Lower bounds from spin-reflection positivity for a seven-site piece of the square lattice in the extended Hubbard model

The sites, with one orbital each, lie on a square grid:

     1
 2   3   4
     5   6   7

The seven nearest-neighbour bonds are 2–3–4, 5–6–7, 1–3, 3–5 and 4–6. The Hamiltonian is H = −t Σ hᵢⱼ + U Σ nᵢ↑nᵢ↓ + V Σ (nᵢ − 1)(nⱼ − 1), where hᵢⱼ = Σσ (c†ᵢσ cⱼσ + h.c.) hops along a bond. Here t = 1, U = 4 and V = 1.5 on the bonds, so energies are in units of t.

E(M) is the lowest energy of this finite lattice model with seven electrons and Sᶻ = M, that is, with total spin at least M. We certify these energies and the spin gap.

Bounds are rounded outwards (lower ones down, upper ones up), unless marked ≈. Differences and percentages come from the printed numbers.

Sites 1, 2, 4, 5 and 7 form one sublattice, against two in the other, and we start from half the difference, M = 3/2. Exchange particles and holes for the down spins, with a sign on one sublattice. A state becomes a 21×21 matrix W, indexed by the occupations a of five up electrons and b of five down holes. H acts as L(W) = TW + WT + D∘W, where T is the spinless hopping, ∘ multiplies entries, and D(a, b) = ½Σᵢⱼ Vᵢⱼ(aᵢ − bᵢ)(aⱼ − bⱼ) with Vᵢᵢ = 4. Moving one electron from site 1 to 3 costs D = 4 − 1.5 = 2.5. The matrix V has no eigenvalue below 0.46, so the cross term −a·Vb is minus a Gram matrix.

Replacing a Hermitian W by |W| can't raise that term and changes no other, so some lowest state has W₀ ⪰ 0 (Lieb). If W ≻ 0 and L(W) ⪰ eW, then E(3/2) tr(W₀W) = tr(W₀L(W)) ≥ e tr(W₀W). This matrix form of Barta's bound needs only 21×21 factorizations for 441 amplitudes. The one-electron levels are ±2.358, ±1.199 and 0 (three times). W = 1 has L(W) = 2T, so the lowest five give e ≈ 2×(−3.557) = −7.114. The best determinant found gives −4.01971 and a converged Lanczos vector −4.33306. Errors below are measured from the latter, as shares of the correlation energy between the two, 0.31335.

The matrix exp(−βT) is a projected spin-density-wave state, and multiplying its entries by exp(−gD), a Jastrow factor, keeps it positive. With tr W² = 1 and δ = 10⁻⁷ added to the diagonal, the largest e and the Rayleigh quotient bracket E(3/2) (a dash is below −100):

β | g = 0 | g = 0.05 | g = 0.1 | g = 0.2 | g = 0.3
0.3 | [−5.33, −2.8] | [−5.5, −2.6] | [−5.6, −2.4] | [−5.9, −2.0] | [−6.1, −1.6]
0.5 | [−6.0, −3.59] | [−5.02, −3.48] | [−5.05, −3.3] | [−5.4, −2.9] | [−5.7, −2.4]
0.7 | [−16, −3.81] | [−7.0, −3.83] | [−4.83, −3.76] | [−5.07, −3.45] | [−5.5, −3.0]
1.5 | [–, −3.66] | [−27, −3.96] | [−10.1, −4.14] | [−5.09, −4.19] | [−5.34, −3.94]
3 | [–, −3.39] | [−33, −3.78] | [−14.1, −4.04] | [−8.0, −4.258] | [−6.2, −4.12]
10 | [–, −3.33] | [−82, −3.73] | [–, −4.00] | [–, −4.242] | [–, −4.13]

The best lower bound here, at β = 0.7 and g = 0.1, errs by 159%, and the best upper bound, at β = 3 and g = 0.2, by 24%. The latter state's own lower bound is worse than that of W = 1. Lanczos vectors grown from W = 1 needn't be positive, so δ is tuned for their lower bounds.

steps | least eigenvalue of W | δ | E(3/2) ≥ | error | E(3/2) ≤ | error
4 | −0.01 | 0.1 | −4.97 | 203% | −3.862 | 150%
8 | −0.002 | 0.03 | −4.59 | 82% | −4.3292 | 1.2%
12 | 0.002 | 0.001 | −4.367 | 11% | −4.33300 | 0.019%
16 | 0.002 | 3×10⁻⁴ | −4.3365 | 1.1% | −4.33305 | 0.0032%

After 42 Lanczos steps, W's eigenvalues begin 0.948, 0.185, 0.152, 0.112 and 0.111. With δ = 10⁻⁷ it proves −4.33307 ≤ E(3/2) ≤ −4.33306, in <0.01 s. Other sectors go the same way.

M | size of W | free electrons | E(M) ≥ | E(M) ≤ | E(M) − E(M − 1)
1/2 | 35 | −7.114 | −4.3331 | −4.3330 | –
3/2 | 21 | −7.114 | −4.3331 | −4.3330 | [−0.0001, 0.0001]
5/2 | 7 | −4.716 | −2.7909 | −2.7908 | [1.5421, 1.5423]
7/2 | 1 | 0.000 | 0.0000 | 0.0000 | [2.7908, 2.7909]

So E(3/2) belongs to a quartet, no state lies more than 0.0001 below it, and the lowest state of higher spin is 1.5421 to 1.5423 above it, against 2.398 for free electrons.